Weighted Anderson clusters for the spin-3/2 Heisenberg J₁–J₂ chain with biquadratic and bicubic exchange

Each site n ∈ ℤ has a spin Sₙ of length 3/2 (ħ = 1), and

H = Σₙ [Sₙ·Sₙ₊₁ + 0.5 [Sₙ·Sₙ₊₂ + (Sₙ·Sₙ₊₁)²] + 0.25 (Sₙ·Sₙ₊₂)² + 0.1 (Sₙ·Sₙ₊₁)³].

Bound the ground-state energy per site, e, by sharing each coupling among its copies in a finite cluster, equally and then optimally.

Gaps come from the printed, rounded bounds.

If the translates of K add up to H, then e is at least K's lowest level. All bounds are verified and rounded outwards. On S₁S₂S₃, equal shares give

K = (1/2) (S₁·S₂ + S₂·S₃ + S₁·S₃) + (1/4) [(S₁·S₂)² + (S₂·S₃)² + (S₁·S₃)²] + (1/20) [(S₁·S₂)³ + (S₂·S₃)³].

For total spin ½, with S₁ + S₂ of length 1 or 2, the matrix is [[−143/160, 163√3/640], [163√3/640, −123/320]]. The sectors of K begin at −147/128 ≈ −1.148 for total spin ½ (2 multiplets), −0.884 for 3/2 (4), 1.493 for 5/2 (3), 3.4875 for 7/2 (2) and 5319/640 ≈ 8.311 for 9/2 (1). So e ≥ −147/128.

On S₁…S₄, equal shares give

K = (1/3) (S₁·S₂ + S₂·S₃ + S₃·S₄) + (1/4) (S₁·S₃ + S₂·S₄) + (1/6) [(S₁·S₂)² + (S₂·S₃)² + (S₃·S₄)²] + (1/8) [(S₁·S₃)² + (S₂·S₄)²] + (1/30) [(S₁·S₂)³ + (S₂·S₃)³ + (S₃·S₄)³].

The lowest sectors of K begin at −0.9331 for total spin 0 (4 multiplets), −0.720 for 1 (9), −0.147 for 2 (11) and 0.373 for 3 (10). So e ≥ −0.934.

The lowest multiplet has ⟨S₁·S₂⟩ = −1.83, ⟨S₂·S₃⟩ = −1.07 and ⟨S₃·S₄⟩ = −1.83; ⟨(S₁·S₂)²⟩ = 5.54, ⟨(S₂·S₃)²⟩ = 3.04 and ⟨(S₃·S₄)²⟩ = 5.54; ⟨(S₁·S₂)³⟩ = −19.39, ⟨(S₂·S₃)³⟩ = −8.22 and ⟨(S₃·S₄)³⟩ = −19.39. To first order, moving part of a positive coupling to a copy with a higher mean raises the level, though the joint optimum need not follow this for every copy. Optimizing and rounding gives

K = 0.25 S₁·S₂ + 0.5 S₂·S₃ + 0.25 S₃·S₄ + 0.25 S₁·S₃ + 0.25 S₂·S₄ + 0.125 (S₁·S₂)² + 0.25 (S₂·S₃)² + 0.125 (S₃·S₄)² + 0.125 (S₁·S₃)² + 0.125 (S₂·S₄)² + 0.025 (S₁·S₂)³ + 0.05 (S₂·S₃)³ + 0.025 (S₃·S₄)³.

The lowest sectors of K begin at −0.8841 for total spin 0, −0.690 for 1, −0.248 for 2 and 0.141 for 3. So e ≥ −0.885.

Matrix-product states of bond dimension χ give e ≤ 0.052 (χ = 2), −0.052 (χ = 4), −0.109 (χ = 8), −0.170 (χ = 16), −0.201 (χ = 32) and −0.205 (χ = 48). The table has each cluster's lower bound with equal shares, that level's total spin, and the bound with optimized shares. A gap is the distance to −0.205 as a fraction of that bound's depth below the infinite-temperature energy of 3.28125.

cluster | states | equal shares | total spin | gap | optimized | gap | time
S₁S₂S₃ | 64 | −147/128 | ½ | 27% | −147/128 | 27% | 0.01 s
S₁…S₄ | 256 | −0.934 | 0 | 21% | −0.885 | 20% | 0.03 s
S₁…S₅ | 1024 | −0.514 | 3/2 | 8.9% | −0.390 | 5.3% | 0.2 s
S₁…S₆ | 4096 | −0.440 | 0 | 6.7% | −0.336 | 3.8% | 2 s
S₁…S₇ | 16384 | −0.390 | ½ | 5.3% | −0.298 | 2.7% | 5 s

So −0.298 ≤ e ≤ −0.205. The lower bound comes from the row S₁…S₇, by a separate certificate that is not printed.

On S₁…S₇, the rounded shares below, listed from left to right, prove e ≥ −0.299. This cluster's −0.298 in the table above uses the shares before rounding. At the optimum, some state of the lowest level gives all copies of a term one mean. The means are uncertified.

term | copies' means at equal shares | new shares | common mean at the optimum | trial state
Sₙ·Sₙ₊₁ | −2.22, −1.19, −1.83, −1.83, −1.19, −2.22 | −0.028, 0.187, 0.341, 0.342, 0.186, −0.028 | −1.601 | −1.658
Sₙ·Sₙ₊₂ | −1.25, −0.81, 0.16, −0.81, −1.25 | 0.07, 0.101, 0.157, 0.102, 0.07 | −0.706 | −0.624
(Sₙ·Sₙ₊₁)² | 6.06, 2.51, 5.10, 5.10, 2.51, 6.06 | 0.034, 0.103, 0.113, 0.113, 0.103, 0.034 | 4.223 | 4.353
(Sₙ·Sₙ₊₂)² | 2.76, 3.39, 3.72, 3.39, 2.76 | 0.042, 0.041, 0.084, 0.041, 0.042 | 3.242 | 3.548
(Sₙ·Sₙ₊₁)³ | −17.35, −6.80, −15.64, −15.64, −6.80, −17.35 | 0.013, 0.021, 0.016, 0.016, 0.021, 0.013 | −12.651 | −12.998

Periodic rings have the uncertified energies per site −0.2249 for 6 sites (inside [−0.298, −0.205]), −0.2297 for 7 (inside) and −0.2589 for 8 (inside).